Closed-walk bounds for the Γ-matrix Kitaev model on a four-coordinated tetragonal net, K = (3, 3, 2)

Spins 3/2, each with five anticommuting Hermitian matrices Γ that square to 1, sit on an infinite four-coordinated tetragonal net. Its 3D cell has eight sites (A1 to A8), and A4(0,0,−1) is A4 shifted by (0,0,−1) cells. Each cell's 16 bonds form three symmetry classes:
class 1, K₁ = 3: A1–A5, A2–A8, A3–A4(0,0,−1), A6–A7 (making dimers)
class 2, K₂ = 3: A1–A5(0,0,−1), A2–A8(0,0,1), A3–A4, A6–A7(0,0,−1) (making dimers)
class 3, K₃ = 2: A1–A2, A1–A3, A2–A6, A3–A6, A4–A5(−1,0,1), A4–A7(0,−1,0), A5–A8(0,−1,0), A7–A8(−1,0,1) (making squares)
A site uses a different Γ for each of its bonds in H = Σ K ΓᵢΓⱼ. Bound the ground-state energy per site, e, without assuming a flux sector.

Bounds are rounded outwards (lower ones down, upper ones up), and any percentage after “over” down. Gaps come from the printed bounds.

Kitaev's mapping turns H into free Majorana fermions with conserved bond signs uᵢⱼ = −uⱼᵢ = ±1. For the best signs, e = −⟨|ε|⟩/2, averaged over the eigenvalues ε of Mᵢⱼ = iKuᵢⱼ. Row sums show |ε| ≤ 10. The moments μₙ = ⟨εⁿ⟩ count closed walks, and odd loops cancel against their reverses. Let w₁, w₂, w₃, w₄, w₅, w₆ be the mean product of iu around these loops, from −1 (π flux) to 1:
w₁: A1–A2–A6–A3, two squares a cell
w₂: A1–A3–A4–A3(0,0,1)–A1(0,0,1)–A5, eight hexagons a cell
w₃: A1–A2–A6–A3–A4–A3(0,0,1)–A1(0,0,1)–A5, 16 octagons a cell
w₄: A1–A2–A6–A7–A6(0,0,1)–A2(0,0,1)–A1(0,0,1)–A5, eight octagons a cell
w₅: A1–A3–A4–A7(0,−1,0)–A6(0,−1,0)–A2(0,−1,0)–A8(0,−1,0)–A5, eight octagons a cell
w₆: A1–A3–A6–A7–A6(0,0,1)–A2(0,0,1)–A1(0,0,1)–A5, eight octagons a cell
With ΣK² = 26 at A1,
  μ₂ = 26
  μ₄ = 1158 + 32w₁
  μ₆ = 60788 + 4224w₁ + 3888w₂
  μ₈ = 3468294 + 410624w₁ + 580608w₂ + 41472w₃ + 20736w₄ + 20736w₅ + 20736w₆

Cauchy–Schwarz gives e ≥ −√μ₂/2 ≥ −2.5496. An even polynomial that touches t = |ε| from above at 4 and 8 uses more:
  180224 + 19200t² − 192t⁴ + t⁶ − 110592t = (t − 4)²(t − 8)²(176 + 24t + t²) ≥ 0.
Averaging gives 110592⟨|ε|⟩ ≤ 517876 − 1920w₁ + 3888w₂, which is at most 523684, at w₁ = −1 and w₂ = 1. So e ≥ −130921/55296 > −2.3677.

For a trial sector, take u = 1 along each bond as listed, but −1 on A3–A6 and A4–A5(−1,0,1), repeated in every cell. Then w₁ = −1, w₂ = 1, w₃ = −1, w₄ = 1, w₅ = 1 and w₆ = −1, and this sector has μ₄ = 1126 and μ₆ = 60452. Hölder's inequality gives e ≤ −√(μ₂³/μ₄)/2 ≤ −1.9754, and polynomials under |ε| of degree 8, 12 and 32 give −2.1976, −2.2731 and −2.3159. An uncertified band sum is −2.3188.

Any even polynomial above |ε| on [0, 10] bounds e from below once every loop is given its worst flux. A linear program picks one of each degree, and Sturm's theorem checks it. The last two columns describe the uncertified optimum, and like the gap they use the loop relations.
degree | loop types | e ≥ | with loop relations | relative gap to −2.3159 | touches at t | w₁, w₂, w₃, w₄
2 | 0 | −2.5496 | −2.5496 | 10% | 5.1 | –
4 | 1 | −2.4418 | −2.4418 | 5.4% | 4.5, 10.0 | −1
6 | 2 | −2.3606 | −2.3606 | 1.9% | 3.4, 7.6 | −1, 1
8 | 6 | −2.3535 | −2.3503 | 1.5% | 3.2, 7.2, 10.0 | −1, 1, −1, 1
10 | 19 | −2.3475 | −2.3349 | 0.82% | 2.7, 5.6, 8.1 | −1, 1, −1, 1
12 | 82 | −2.3475 | −2.3317 | 0.68% | 2.6, 5.3, 8.0, 10.0 | −1, 1, −1, 1
14 | 436 | −2.3475 | −2.3262 | 0.44% | 2.2, 4.5, 7.0, 8.3 | −1, 1, −1, 1
Loops of types 1 and 4 merge into one of type 6, whose sign is their product. That relation requires −w₁ − w₄ − w₆ ≤ 1. Without the relations, the optimum at degree 8 has w₁ = −1, w₄ = −1 and w₆ = −1, which makes the left side 3.

The best lower bound is the table's entry for degree 14 with loop relations, from a separate polynomial that isn't printed. So −2.3262 ≤ e ≤ −2.3159. At degree 14 with the loop relations, w₁ ≥ −0.46 would force e ≥ −2.3157, so over 73% of those squares have π flux; and w₂ ≤ 0.69 would force e ≥ −2.3158, so over 84% of those hexagons have zero flux; and w₃ ≥ −0.46 would force e ≥ −2.3157, so over 73% of those octagons have π flux. Only w₁, w₂ and w₃ were tested in this way.